Sums of squares for a spin-½ chain with XYY, YYX, YZY, XZ and ZX terms

Each site n ∈ ℤ has a spin ½, with Pauli matrices Xₙ, Yₙ, Zₙ, and

H = Σₙ [−XₙYₙ₊₁Yₙ₊₂ − YₙYₙ₊₁Xₙ₊₂ + 0.5 YₙZₙ₊₁Yₙ₊₂ − 0.25 (XₙZₙ₊₁ + ZₙXₙ₊₁)].

Bound the ground-state energy per site, e, by writing H as a constant plus squares.

Bounds are rounded outwards (lower ones down, upper ones up). Gaps come from the printed numbers.

Term by term, e ≥ −3. Anticommuting terms do better, with a term shared among its translates where that helps: (−0.125X₁Z₂ − 0.125X₂Z₃)² = 0.03125, (−0.5Y₁Y₂X₃ − 0.5Y₂Y₃X₄ − 0.25Z₃X₄)² = 0.5625 and (−0.5X₁Y₂Y₃ + 0.5Y₂Z₃Y₄ − 0.5X₃Y₄Y₅)² = 0.75, so e ≥ −√0.03125 − 0.75 − √0.75 ≥ −1.793.

A square A†A has a nonnegative mean, and a Pauli string's lies in [−1, 1]. Write ≃ for equality once summed over translates.
A = 12 − 5Z₂X₃ − 7Y₁Y₂X₃ + 3Y₂Z₃Y₄ − 7Y₃Y₄X₅ has A†A = 276 − 120Z₂X₃ − 168Y₁Y₂X₃ + 30X₂Y₃Y₄ + 72Y₂Z₃Y₄ − 168Y₃Y₄X₅ ≃ 276 − 120Z₁X₂ + 30X₁Y₂Y₃ − 336Y₁Y₂X₃ + 72Y₁Z₂Y₃.
B = 3 − 2X₁Y₂Y₃ − X₂Y₃Y₄ + Y₂Z₃Y₄ − 2X₃Y₄Y₅ has B†B = 19 + 2Z₂X₃ − 12X₁Y₂Y₃ − 6X₂Y₃Y₄ + 6Y₂Z₃Y₄ − 12X₃Y₄Y₅ ≃ 19 + 2Z₁X₂ − 30X₁Y₂Y₃ + 6Y₁Z₂Y₃.
C = 3Y₂Y₃ − 6Z₂X₃ + 3X₁X₃ + 2X₂Y₃Y₄ − 3Y₂Z₃Y₄ has C†C = 67 − 36X₁Z₂ − 36X₂Z₃ + 12Z₂X₃ − 36X₂Y₃Y₄ + 24Y₂Z₃Y₄ ≃ 67 − 72X₁Z₂ + 12Z₁X₂ − 36X₁Y₂Y₃ + 24Y₁Z₂Y₃.
The summand of H is then ≃ 0.00298 A†A + 0.0321 B†B + 0.0035 C†C − 1.66688 + 0.002 X₁Z₂ + 0.0014 Z₁X₂ − 0.0004 X₁Y₂Y₃ + 0.00128 Y₁Y₂X₃ + 0.00884 Y₁Z₂Y₃, so e ≥ −1.6808, after subtracting the sizes of the leftover strings.

Matrix-product states of bond dimension χ give e ≤ −1.315 (χ = 2), −1.382 (χ = 4) and −1.390 (χ = 8 to 32). From its unrounded means, the best has ⟨A†A⟩ = 43.7, ⟨B†B⟩ = 3.34 and ⟨C†C⟩ = 11.4. With their weights these contribute 0.130 + 0.107 + 0.040 = 0.277 to its excess of about 0.291 over −1.6808, and the leftover strings the rest. The best product state found has −0.847, which puts the correlation energy at about 0.543. Gaps to −1.390 below are fractions of that.

A semidefinite program finds the best squares built from all strings, of limited length, in a window of sites, with leftover terms of H bounded by their size:

most factors | most sites spanned | window | strings | e ≥ | gap | time
1 | 1 | 4 | 13 | −3 | 297% | 0.02 s
1 | 1 | 12 | 37 | −3 | 297% | 0.03 s
2 | 2 | 4 | 40 | −1.733 | 63% | 0.03 s
2 | 2 | 10 | 112 | −1.669 | 51% | 0.5 s
2 | 3 | 6 | 100 | −1.505 | 21% | 0.3 s
3 | 3 | 4 | 112 | −1.578 | 35% | 0.2 s
3 | 3 | 6 | 208 | −1.462 | 13% | 3 s
2 | 3 | 10 | 184 | −1.480 | 17% | 3 s

So −1.462 ≤ e ≤ −1.390. The lower bound comes from the row (3, 3, 6), by a separate certificate that is not printed. The row (2, 3, 6) falls from −1.505 to −1.580 when the squares may not use Yₙ anywhere, −1.540 without YₙXₙ₊₁, −1.540 without XₙYₙ₊₁, −1.529 without Xₙ, −1.523 without ZₙXₙ₊₁, −1.523 without XₙZₙ₊₁, −1.515 without ZₙYₙ₊₁ and −1.515 without YₙZₙ₊₁. Other strings, which it uses no more than these, were not tested.

uncertified mean | best row's optimum | trial state
XₙYₙ₊₁Yₙ₊₂ | 0.522 | 0.479
YₙYₙ₊₁Xₙ₊₂ | 0.522 | 0.479
YₙZₙ₊₁Yₙ₊₂ | −0.385 | −0.378
XₙZₙ₊₁ | 0.451 | 0.488
ZₙXₙ₊₁ | 0.451 | 0.488